Ising model on the three-layer fcc(100) film, with J₁, J₁′, J₁″, J₂, J₂″ and J₃

The infinite three-layer fcc(100) film consists of the integer points (x, y, z) with x + y + z even and z = 0, 2 (type A) or 1 (type B), with metric R² = x² + y² + z². Each site has a spin σ = ±1, and H = Σ J σᵢσⱼ, counting each pair once, with couplings labelled by symmetry class.

class | R² | example | pairs per site
1 | 2 | (0,0,0) to (1,0,1), A–B | 8/3
1′ | 2 | (0,0,0) to (1,1,0), A–A | 4/3
1″ | 2 | (1,0,1) to (0,1,1), B–B | 2/3
2 | 4 | (0,0,0) to (2,0,0), A–A, Δz = 0 | 4/3
2″ | 4 | (0,0,0) to (0,0,2), A–A, Δz = ±2 | 1/3
3 | 6 | (0,0,0) to (2,1,1), A–B | 16/3

Bound the ground-state energy per site, E₀, for (J₁, J₁′, J₁″, J₂, J₂″, J₃) = (3, 3, −2, 2, 1, 1), (6, 6, 5, 4, 6, 2), (−3, −2, 1, 2, 1, 2) and (5, −5, 2, −3, 4, −2).

With spatial averages C = ⟨σᵢσⱼ⟩, the energy per site is E = (8/3)J₁C₁ + (4/3)J₁′C₁′ + (2/3)J₁″C₁″ + (4/3)J₂C₂ + (1/3)J₂″C₂″ + (16/3)J₃C₃. An inequality that holds in every state of a small cluster can be averaged over all the cluster's symmetry images. That makes it a linear constraint on these moments in any configuration, periodic or not. Below, a, b, c, … are the values on a cluster's sites, in order, and brackets give the classes of their pairs. Each step adds a constraint that the last optimum violates, and minimizes E again. The steps were picked from a wider search, with the final certificate known.

For (3, 3, −2, 2, 1, 1), E = 8C₁ + 4C₁′ − (4/3)C₁″ + (8/3)C₂ + (1/3)C₂″ + (16/3)C₃. Term by term, E ≥ −65/3 at the moments (C₁, C₁′, C₁″, C₂, C₂″, C₃) = (−1, −1, 1, −1, −1, −1).
On the equilateral triangle a (0,0,0), b (1,1,0), c (1,0,1) [ac, bc in class 1; ab in 1′], ⟨(a+b+c)²⟩ = 3 + 4C₁ + 2C₁′ ≥ 1, as the sum is odd, so L₁ = 1 + 2C₁ + C₁′ ≥ 0. It was −2 at the last optimum; now linear programming gives E ≥ −41/3 at (−1, 1, 1, −1, −1, −1).
On the triangle a (0,0,0), b (2,0,0), c (1,2,1) [ab in 2; ac, bc in 3], (a+b+c)² ≥ 1 gives L₂ = 1 + C₂ + 2C₃ ≥ 0. It was −2; now E ≥ −25/3 at (−1, 1, 1, −1, −1, 0).
On (0,0,0), (1,0,1), (0,0,2) [ab, bc in 1; ac in 2″], (a+b+c)² ≥ 1 gives L₃ = 1 + 2C₁ + C₂″ ≥ 0. It was −2, but (0, −1, 1, −1, −1, 0) still reaches −25/3.
On (0,0,0), (2,0,0), (1,1,0) [ac, bc in 1′; ab in 2], (a+b+c)² ≥ 1 gives L₄ = 1 + 2C₁′ + C₂ ≥ 0. It was −2, but (0, −1, 1, 1, −1, −1) still reaches −25/3.
On (0,0,0), (1,0,1), (2,1,1) [ab in 1; bc in 1″; ac in 3], (a−b+c)² ≥ 1 gives L₅ = 1 − C₁ − C₁″ + C₃ ≥ 0. It was −1; now E ≥ −73/9 at (−1/3, −1/3, 1, −1/3, −1/3, −1/3).
On a (1,−1,0), b (0,0,0), c (2,0,0), d (1,1,0), e (0,1,1) [be, de in 1; ab, ac, bd, cd in 1′; ad, bc in 2; ae, ce in 3], ⟨(a+b+c+d+e)²⟩ = 5 + 4C₁ + 8C₁′ + 4C₂ + 4C₃ ≥ 1, so L₆ = 1 + C₁ + 2C₁′ + C₂ + C₃ ≥ 0. It was −2/3; now E ≥ −8 at (−1/2, 0, 1, 0, 0, −1/2).
The certificate is E + 8 = (11/3)L₁ + (5/2)L₂ + (1/3)L₃ + (1/6)L₅ + (1/6)L₆ + (7/6)(1 − C₁″), in which no term is negative. From above, a search of periodic cells suggests σ = −1 only at (0,0,0), (1,1,0), (1,3,0), (0,0,2), (1,1,2), (0,2,2), with periods (2,2,0), (2,−2,0) (12-site cell). Per cell 24 of 32, 8 of 16, 0 of 8, 8 of 16, 2 of 4 and 48 of 64 pairs are antiparallel, which matches the optimum, so E₀ = −8.
Relative to the ordering energy (a uniformly random configuration’s energy minus this one’s), 8, the gap went 171%, 71%, 4.2%, 4.2%, 4.2%, 1.4%, 0, and dropping one constraint reopens it to 46% (L₁), 63% (L₂), 4.2% (L₃), 1.4% (L₅) or 1.4% (L₆). For general couplings the multipliers are (4J₁ − 4J₂ − J₂″ + 8J₃)/3 on L₁, (4J₁ − 4J₁′ + 4J₂ − J₂″ + 8J₃)/6 on L₂, J₂″/3 on L₃, (4J₁′ + J₂″ + 24J₃ − 4J₁ − 12J₂)/6 on L₅, (4J₁′ + 4J₂ + J₂″ − 4J₁ − 8J₃)/6 on L₆ and (4J₁ − 4J₁′ − 4J₁″ + 12J₂ − J₂″ − 24J₃)/6 on (1 − C₁″). Varying J₂ alone, the proof holds for 7/4 ≤ J₂ ≤ 25/12. Below 7/4 the structure is beaten by σ = −1 on type A and σ = +1 on type B, with moments (−1, 1, 1, 1, 1, −1).

For (6, 6, 5, 4, 6, 2), E = 16C₁ + 8C₁′ + (10/3)C₁″ + (16/3)C₂ + 2C₂″ + (32/3)C₃. With L₁ to L₆, E ≥ −52/3 at (−1/3, −1/3, −1, 1, −1/3, −1).
On (0,0,0), (2,1,1), (0,0,2) [ac in 2″; ab, bc in 3], (a+b+c)² ≥ 1 gives L₇ = 1 + C₂″ + 2C₃ ≥ 0. It was −4/3; now E ≥ −50/3 at (−1/2, 0, −1, 0, 0, −1/2).
On (0,0,0), (1,0,1), (0,1,1) [ab, ac in 1; bc in 1″], (a+b+c)² ≥ 1 gives L₈ = 1 + 2C₁ + C₁″ ≥ 0. It was −1; now E ≥ −40/3 at (−1/2, 0, 0, 0, 0, −1/2).
On a (0,0,0), b (2,0,0), c (1,1,0), d (1,0,1), e (0,1,1) [ad, ae, bd, cd, ce in 1; ac, bc in 1′; de in 1″; ab in 2; be in 3], ⟨(a+b+c+d+e)²⟩ = 5 + 10C₁ + 4C₁′ + 2C₁″ + 2C₂ + 2C₃ ≥ 1, so L₉ = 2 + 5C₁ + 2C₁′ + C₁″ + C₂ + C₃ ≥ 0. It was −1; now E ≥ −32/3 at (0, −1/2, −1, 1, 1, −1).
The certificate is E + 32/3 = (4/3)L₂ + (4/3)L₆ + 2L₇ + (2/3)L₈ + (8/3)L₉. Take σ = −1 only at (0,0,0), (1,3,0), (1,0,1), (1,2,1), (1,1,2), (0,2,2), with periods (2,2,0), (2,−2,0) (12-site cell). Per cell 16 of 32, 8 of 16, 8 of 8, 16 of 16, 4 of 4 and 32 of 64 pairs are antiparallel, and the moments are (0, 0, −1, −1, −1, 0), so E₀ = −32/3.
Relative to the ordering energy, 32/3, the gap went 63%, 56%, 25%, 0, and dropping one constraint reopens it to 25% (L₂), 7.5% (L₆), 38% (L₇) or 25% (L₉). Dropping just L₈ costs nothing. The simpler choice of σ = −1 only where 2x + z ≡ 0, 3 mod 4 (6-site cell) has moments (0, −1, −1, 1, −1, 0), so the certificate's nonzero term is L₂ = 2, and it lies (4/3)·2 = 8/3 above the lower bound.

For (−3, −2, 1, 2, 1, 2), E = −8C₁ − (8/3)C₁′ + (2/3)C₁″ + (8/3)C₂ + (1/3)C₂″ + (32/3)C₃. With L₁ to L₉, E ≥ −19 at (1, 1, −1, 1, 1, −1).
On (0,0,0), (1,1,0), (−1,0,1) [ac in 1; ab in 1′; bc in 3], (b+c−a)² ≥ 1 gives L₁₀ = 1 − C₁ − C₁′ + C₃ ≥ 0. It was −2; now E ≥ −41/3 at (1, −1, −1, 1, 1, −1).
On the sites of L₁, (a+b−c)² ≥ 1 gives L₁₁ = 1 − 2C₁ + C₁′ ≥ 0. It was −2; now E ≥ −91/9 at (1/3, −1/3, −1, 1, 1, −1).
On (0,0,0), (2,1,1), (1,2,1) [bc in 1″; ab, ac in 3], (a+b+c)² ≥ 1 gives L₁₂ = 1 + C₁″ + 2C₃ ≥ 0. It was −2; now E ≥ −89/9 at (2/3, 1/3, −1, −1, −1, 0).
On the sites of L₃, (a−b+c)² ≥ 1 gives L₁₃ = 1 − 2C₁ + C₂″ ≥ 0. It was −4/3; now E ≥ −85/9 at (2/3, 1/3, −1, −1, 1/3, 0).
On the sites of L₈, (b+c−a)² ≥ 1 gives L₁₄ = 1 − 2C₁ + C₁″ ≥ 0. It was −4/3; now E ≥ −28/3 at (1/2, 0, 0, 0, 0, −1/2).
On a (0,0,0), b (−1,1,0), c (1,1,0), d (1,0,1), e (0,1,1), f (0,0,2) [ad, ae, be, cd, ce, df, ef in 1; ab, ac in 1′; de in 1″; bc in 2; af in 2″; bd in 3; bf, cf in a further class 3′, with R² = 6], ⟨(b+2d+e−a−c−f)²⟩ = 9 − 16C₁ + 4C₁″ − 2C₂ + 2C₂″ + 4C₃ ≥ 1, so L₁₅ = 4 − 8C₁ + 2C₁″ − C₂ + C₂″ + 2C₃ ≥ 0. It was −1; now E ≥ −9 at (1/2, 0, 0, 0, 1, −1/2).
The certificate is E + 9 = (19/6)L₂ + (1/3)L₅ + 3L₁₀ + (1/3)L₁₁ + (1/2)L₁₅ + (1/6)(1 − C₂″). Take σ = −1 only where y ≡ 0, 1 mod 4 (12-site cell). Per cell 8 of 32, 8 of 16, 4 of 8, 8 of 16, 0 of 4 and 48 of 64 pairs are antiparallel, which matches the optimum, so E₀ = −9.
Relative to the ordering energy, 9, the gap went 111%, 52%, 12%, 9.9%, 4.9%, 3.7%, 0, and dropping one constraint reopens it to 33% (L₂), 1.1% (L₅), 30% (L₁₀) or 3.7% (L₁₅). Dropping just L₁₁ costs nothing. For general couplings the multipliers are (2J₁ + 2J₁′ + J₁″ + 2J₂ + 12J₃)/6 on L₂, (2J₁ + 2J₁′ − J₁″ − 6J₂ + 12J₃)/3 on L₅, (10J₂ − 6J₁ − 6J₁′ − J₁″ − 20J₃)/3 on L₁₀, (10J₂ − 6J₁ − 2J₁′ − J₁″ − 20J₃)/3 on L₁₁, (2J₁ + 2J₁′ + J₁″ − 6J₂ + 12J₃)/6 on L₁₅ and (2J₁ + 2J₁′ + J₁″ − 6J₂ − 2J₂″ + 12J₃)/6 on (1 − C₂″). Varying J₂ alone, the proof holds for 19/10 ≤ J₂ ≤ 13/6.

For (5, −5, 2, −3, 4, −2), E = (40/3)C₁ − (20/3)C₁′ + (4/3)C₁″ − 4C₂ + (4/3)C₂″ − (32/3)C₃. With L₁ to L₁₅, E ≥ −32 at (−1, 1, 1, 1, 1, 1).
On the sites of L₁₀, (a−b+c)² ≥ 1 gives L₁₆ = 1 + C₁ − C₁′ − C₃ ≥ 0. It was −2; now E ≥ −160/9 at (−1/3, −1/3, −1/3, 1, −1/3, 1).
On (0,0,0), (2,0,0), (0,1,1) [ac in 1; ab in 2; bc in 3], (a−b+c)² ≥ 1 gives L₁₇ = 1 + C₁ − C₂ − C₃ ≥ 0. It was −4/3; now E ≥ −40/3 at (0, 1, −1, 1, −1, 0).
The certificate is E + 40/3 = (4/3)L₃ + (20/3)L₁₆ + 4L₁₇ + (4/3)(1 + C₁″). Take σ = −1 only at (0,0,0), (1,1,0), (1,0,1), with periods (2,0,0), (0,2,0) (6-site cell). Per cell 8 of 16, 0 of 8, 4 of 4, 0 of 8, 2 of 2 and 16 of 32 pairs are antiparallel, which matches the optimum, so E₀ = −40/3.
Relative to the ordering energy, 40/3, the gap went 140%, 33%, 0, and dropping one constraint reopens it to 80% (L₁₆) or 33% (L₁₇). Dropping just L₃ costs nothing. For general couplings the multipliers are J₂″/3 on L₃, (4J₁ − J₂″ + 8J₃)/3 on L₈, −4J₁′/3 on L₁₆, (4J₁′ − 16J₃)/3 on L₁₇, (2J₁″ + J₂″ − 4J₁ − 8J₃)/3 on (1 + C₁″) and (16J₃ − 4J₁′ − 4J₂)/3 on (1 − C₂). Varying J₂ alone, the proof holds for J₂ ≤ −3.

The searches whose results were kept took 0.02 s, with candidate clusters and inequalities already listed.